P–H stretches of vinylphosphine with 4 quanta

In vinylphosphine (SMILES C=CP), with the dihedral C–C–P–(lone pair) near 115°, take 2 P–H bonds that share their P atom, namely those of the PH₂ group, and no other motion. With Δrᵢ a bond's extension and Morse parameters a = (1.63, 1.64) Å⁻¹, let xᵢ = aᵢΔrᵢ ∈ ℝ, pᵢ = −i∂/∂xᵢ and yᵢ = 1 − exp(−xᵢ). Masses, angles and B3LYP/def2-SVP force constants, rounded, give in cm⁻¹

H = 45.9p₁² + 46.5p₂² − 0.22p₁p₂ + 30900y₁² + 30000y₂² − 200y₁y₂.

With eigenvalues E₀ ≤ E₁ ≤ … counted by multiplicity, enclose the cluster E₁₀ to E₁₄, in which the bonds share 4 quanta. All claims are about this model, not about experiment.

Bounds, including derived ones and the highest Ritz value, are rounded outwards (lower ones down, upper ones up), and the fraction paid for each cross term is rounded up. Percentages come from the printed numbers.

Uncoupled, the Morse levels are 2381.856(v + ½) − 45.9(v + ½)² for bond 1 and 2362.202(v + ½) − 46.5(v + ½)² for bond 2. In products of those states the cluster's diagonal energies are 10957.7 for |40⟩; 11211.3 for |31⟩; 11280.8 for |22⟩; 11166.0 for |13⟩; 10867.1 for |04⟩. Moving one quantum gives elements such as ⟨40|H|31⟩ = −11.5, ⟨31|H|22⟩ = −14.1 and ⟨13|H|04⟩ = −11.4; for harmonic bonds 1 and 2 with a single quantum it would be −0.11·25.67 − 100/25.67 = −6.7, where 25.67 is the geometric mean of √(30900/45.9) and √(30000/46.5). The eigenvalues of this block are the usual local-mode estimate, and are not bounds.

To count levels, pay for each cross term out of its two squares (2|ab| ≤ a² + b²). That leaves 0.997 of the pᵢ² terms and 0.996 of the yᵢ² terms, so H is at least a sum of Morse oscillators with levels 2373.520(v + ½) − 45.7623(v + ½)² for bond 1 and 2353.934(v + ½) − 46.3605(v + ½)² for bond 2. It gives E₁₀ ≥ 10829.2, which is 37.4 too low. But it has just 15 states with at most 4 quanta, and the lowest of the others, |05⟩, proves E₁₅ ≥ 12719.5.

That is 1434 above the highest Ritz value in those 15 products, 11285.11, so Temple's inequality, with that Ritz vector's variance, gives E₁₄ ≥ 11285.03. For the other levels it would divide by spacings inside the cluster. Lehmann's method needs only the outer gap: if (H − λ)(H − 12719.5) is negative on a j-dimensional space, then E_(15−j) > λ. The table gives the distance between Lehmann's and Ritz's bounds before rounding (but with their floating-point margins), for three levels and for the widest in the cluster, which is also given relative to the cluster's spread of 418.

quanta in the basis | functions | E₀ | E₁₀ | E₁₄ | widest | widest/spread | time
≤ 4 | 15 | 1.3×10⁻⁷ | 0.019 | 0.062 | 0.062 | 0.015% | 20 ms
≤ 6 | 28 | 8.5×10⁻⁸ | 0.00046 | 0.0016 | 0.0016 | 0.00038% | 30 ms
≤ 8 | 45 | 1.1×10⁻⁷ | 1.3×10⁻⁵ | 3.4×10⁻⁵ | 3.4×10⁻⁵ | 8.1×10⁻⁶% | 40 ms
≤ 10 | 66 | 1.4×10⁻⁷ | 6.3×10⁻⁷ | 1.3×10⁻⁶ | 1.3×10⁻⁶ | 3.1×10⁻⁷% | 50 ms

The best enclosures are 2348.85303 ≤ E₀ ≤ 2348.85304 and the following. The last column is the Ritz state's weight on products with all quanta in one bond, uncertified.

level | enclosure | block's eigenvalue | which is | weight
E₁₀ | [10866.6068, 10866.6069] | 10866.61533 | too high | 1.00
E₁₁ | [10957.1408, 10957.1409] | 10957.14962 | too high | 1.00
E₁₂ | [11164.5943, 11164.5944] | 11164.6124 | too high | 0.001
E₁₃ | [11209.3060, 11209.3061] | 11209.3260 | too high | 0.002
E₁₄ | [11285.0616, 11285.0617] | 11285.0826 | too high | 3×10⁻⁵

The same calculation encloses the lower clusters. The lowest 2 levels of a cluster span [24.392, 24.393] with 1 quantum, [42.573, 42.574] with 2, [66.017, 66.018] with 3 and [90.533, 90.535] with 4. So for these P–H bonds the span provably grows from 1 to 4 quanta.

Gaps and ratios use the printed bounds unless stated. Intermediate decimals and uncertified values are each rounded from full precision.